A sum of squares for a cluster–Ising model on a graph of five sites and five bonds

Each site has a spin ½ with Pauli matrices X, Y, Z, and a string is a product of these. Enclose the lowest eigenvalue E₀ of
  (a) H = −4X₁Z₂ − 4Z₁X₂Z₃Z₄Z₅ − 4Z₂X₃ − 4Z₂X₄Z₅ − 4Z₂Z₄X₅ + 2X₁X₂ + 2X₂X₃ + X₂X₄ + X₂X₅ + 2X₄X₅
  (b) H = −X₁Z₂ − Z₁X₂Z₃Z₄Z₅ − Z₂X₃ − 4Z₂X₄Z₅ − 4Z₂Z₄X₅ − 2X₁X₂ − 2X₂X₃ + X₂X₄ + X₂X₅ − 2X₄X₅

Bounds are rounded outwards (lower ones down, upper ones up). Unless stated otherwise, percentages come from the rounded numbers as printed.

(a) Giving each term its own lowest eigenvalue, E₀ ≥ −28. The aim is to write the energy as a constant plus squares A†A, whose means cannot be negative. H is unchanged by the site permutations (1 3) and (4 5). Average the ground state over the group that these generate, and write ≃ between operators that then have equal means. Then H ≃ −8X₁Z₂ − 4Z₁X₂Z₃Z₄Z₅ − 8Z₂Z₄X₅ + 4X₁X₂ + 2X₂X₄ + 2X₄X₅. In A†A, two strings with real coefficients leave a cross term only if they commute, and a relative factor i reverses that. Take
  A₁ = 3 − 3Z₁X₂Z₃Z₄Z₅ + X₁X₂
    A₁² = 19 − 18Z₁X₂Z₃Z₄Z₅ + 6X₁X₂
  A₂ = 4 − 8Z₂Z₄X₅ − iY₂Z₄ − 2iZ₂Y₄ + 4Y₄Y₅ + Y₂Y₄X₅
    A₂†A₂ = 102 − 64Z₂Z₄X₅ + 32Y₄Y₅ + 8Y₂Y₄X₅ + 20X₂X₅ + 34X₄X₅ − 64Z₂X₄Z₅ + 20X₂X₄ + 8Y₂X₄Y₅ ≃ 102 − 128Z₂Z₄X₅ + 32Y₄Y₅ + 16Y₂Y₄X₅ + 40X₂X₄ + 34X₄X₅
  A₃ = 10X₂ + 3X₃ + 9iY₂X₃ + iY₂Z₄X₅ − iZ₂Y₄X₅
    A₃†A₃ = 192 + 60X₂X₃ − 180Z₂X₃ − 20Z₂Z₄X₅ − 20Y₂Y₄X₅ + 18X₃Z₄X₅ − 2X₂X₄ ≃ 192 + 60X₁X₂ − 180X₁Z₂ − 20Z₂Z₄X₅ − 20Y₂Y₄X₅ + 18X₁Z₄X₅ − 2X₂X₄
Let W = 20A₁² + 5A₂†A₂ + 4A₃†A₃, and compare it with the energy term by term:
operator | coefficient in W | in 90H
X₁Z₂ | 4·(−180) = −720 | −720
Z₁X₂Z₃Z₄Z₅ | 20·(−18) = −360 | −360
Z₂Z₄X₅ | 5·(−128) + 4·(−20) = −720 | −720
X₁X₂ | 20·6 + 4·60 = 360 | 360
X₂X₄ | 5·40 + 4·(−2) = 192 | 180
X₄X₅ | 5·34 = 170 | 180
Y₄Y₅ | 5·32 = 160 | 0
Y₂Y₄X₅ | 5·16 + 4·(−20) = 0 | 0
X₁Z₄X₅ | 4·18 = 72 | 0
1 | 20·19 + 5·102 + 4·192 = 1658 | 0
So 90H ≃ W − 1658 − 12X₂X₄ + 10X₄X₅ − 160Y₄Y₅ − 72X₁Z₄X₅. As ⟨W⟩ ≥ 0 and no string's mean exceeds 1 in size, E₀ ≥ (−1658 − 12 − 10 − 160 − 72)/90 = −956/45 ≥ −21.2445.

For an upper bound, start from the state with X₁Z₂ = Z₂X₃ = Z₂Z₄X₅ = Z₂X₄Z₅ = Z₁X₂Z₃Z₄Z₅ = 1. With c = cos θ and s = sin θ, U = exp(iθG/2) has U†PU = cP + i·sPG if P anticommutes with G. Apply U in turn for
  G = Y₂, c₁ = 40/41, s₁ = 9/41
  G = Z₂Y₄, c₂ = 40/41, s₂ = 9/41
Only products of the fixed strings have nonzero means in the starting state, so ⟨X₁Z₂⟩ = ⟨Z₁X₂Z₃Z₄Z₅⟩ = ⟨Z₂X₃⟩ = c₁ = 40/41, ⟨Z₂X₄Z₅⟩ = ⟨Z₂Z₄X₅⟩ = c₁c₂ = 1600/1681, ⟨X₁X₂⟩ = ⟨X₂X₃⟩ = −s₁c₂ = −360/1681, ⟨X₂X₄⟩ = ⟨X₂X₅⟩ = 0, ⟨X₄X₅⟩ = −c₁s₂ = −360/1681. This gives ⟨H⟩ = −4·(40/41) − 4·(40/41) − 4·(40/41) − 4·(1600/1681) − 4·(1600/1681) + 2·(−360/1681) + 2·(−360/1681) + 2·(−360/1681) ≤ −20.6067.

Hence −21.2445 ≤ E₀ ≤ −20.6067, a gap of 3.1% of the trial energy's depth below the spectrum's mean (at 0). Numerically (uncertified) E₀ ≈ −20.7019, so the lower bound has 85% of the slack. Of the unrounded lower bound's slack in the ground state, in shares rounded to add up, the squares in turn hold 9%, 32%, 12%, and the leftover terms 47%.

(b) Term by term, E₀ ≥ −19. Average as before. Then H ≃ −2X₁Z₂ − Z₁X₂Z₃Z₄Z₅ − 8Z₂Z₄X₅ − 4X₁X₂ + 2X₂X₄ − 2X₄X₅. Take
  A₁ = 12 − 10Z₂Z₄X₅ − 4X₄X₅ + 2iY₂ − iX₂Y₅ + 3X₃X₄
    A₁†A₁ = 274 − 240Z₂Z₄X₅ − 96X₄X₅ + 72X₃X₄ − 40X₂Z₄X₅ − 8X₂X₄Z₅ − 24X₃X₅ ≃ 274 − 240Z₂Z₄X₅ − 96X₄X₅ + 48X₁X₄ − 48X₂Z₄X₅
  A₂ = 2X₁ − 8Z₂ + 2iX₁Y₂ + 2iY₂X₃ − 2iY₂X₄ − iY₂Z₄X₅ + 3X₄Z₅ + iZ₁Y₂Z₃Z₄Z₅
    A₂†A₂ = 91 − 32X₁Z₂ + 12X₁X₄Z₅ + 4Y₁Y₂Z₃Z₄Z₅ − 32X₁X₂ − 32X₂X₃ + 32X₂X₄ + 16X₂Z₄X₅ − 48Z₂X₄Z₅ − 16Z₁X₂Z₃Z₄Z₅ + 8X₁X₃ − 8X₁X₄ − 4X₁Z₄X₅ − 8X₃X₄ − 4X₃Z₄X₅ + 6Z₁Y₂Z₃Y₄ ≃ 91 − 32X₁Z₂ + 4X₁Z₄X₅ + 4Y₁Y₂Z₃Z₄Z₅ − 64X₁X₂ + 32X₂X₄ + 16X₂Z₄X₅ − 48Z₂Z₄X₅ − 16Z₁X₂Z₃Z₄Z₅ + 8X₁X₃ − 16X₁X₄ + 6Z₁Y₂Z₃Y₄
Let W = A₁†A₁ + 3A₂†A₂:
operator | in W | in 48H
X₁Z₂ | 3·(−32) = −96 | −96
Z₁X₂Z₃Z₄Z₅ | 3·(−16) = −48 | −48
Z₂Z₄X₅ | −240 + 3·(−48) = −384 | −384
X₁X₂ | 3·(−64) = −192 | −192
X₂X₄ | 3·32 = 96 | 96
X₄X₅ | −96 | −96
X₁X₄ | 48 + 3·(−16) = 0 | 0
X₂Z₄X₅ | −48 + 3·16 = 0 | 0
X₁Z₄X₅ | 3·4 = 12 | 0
Y₁Y₂Z₃Z₄Z₅ | 3·4 = 12 | 0
X₁X₃ | 3·8 = 24 | 0
Z₁Y₂Z₃Y₄ | 3·6 = 18 | 0
1 | 274 + 3·91 = 547 | 0
So 48H ≃ W − 547 − 12X₁Z₄X₅ − 12Y₁Y₂Z₃Z₄Z₅ − 24X₁X₃ − 18Z₁Y₂Z₃Y₄. Thus E₀ ≥ (−547 − 12 − 12 − 24 − 18)/48 = −613/48 ≥ −12.7709.

For an upper bound, start from the state with X₁Z₂ = Z₂X₃ = Z₂Z₄X₅ = Z₂X₄Z₅ = Z₁X₂Z₃Z₄Z₅ = 1. Apply U in turn for
  G = Y₂, c₁ = 12/13, s₁ = −5/13
  G = Z₂Y₄, c₂ = 40/41, s₂ = −9/41
Then ⟨X₁Z₂⟩ = ⟨Z₁X₂Z₃Z₄Z₅⟩ = ⟨Z₂X₃⟩ = c₁ = 12/13, ⟨Z₂X₄Z₅⟩ = ⟨Z₂Z₄X₅⟩ = c₁c₂ = 480/533, ⟨X₁X₂⟩ = ⟨X₂X₃⟩ = −s₁c₂ = 200/533, ⟨X₂X₄⟩ = ⟨X₂X₅⟩ = 0, ⟨X₄X₅⟩ = −c₁s₂ = 108/533. This gives ⟨H⟩ = −12/13 − 12/13 − 12/13 − 4·(480/533) − 4·(480/533) − 2·(200/533) − 2·(200/533) − 2·(108/533) = −6332/533 ≤ −11.8799.

Hence −12.7709 ≤ E₀ ≤ −11.8799, a gap of 7.5% of the trial energy's depth below the spectrum's mean (at 0). Numerically E₀ ≈ −12.3708, so the upper bound has 55% of the slack. The squares hold 32%, 44%, and the leftover terms 24%.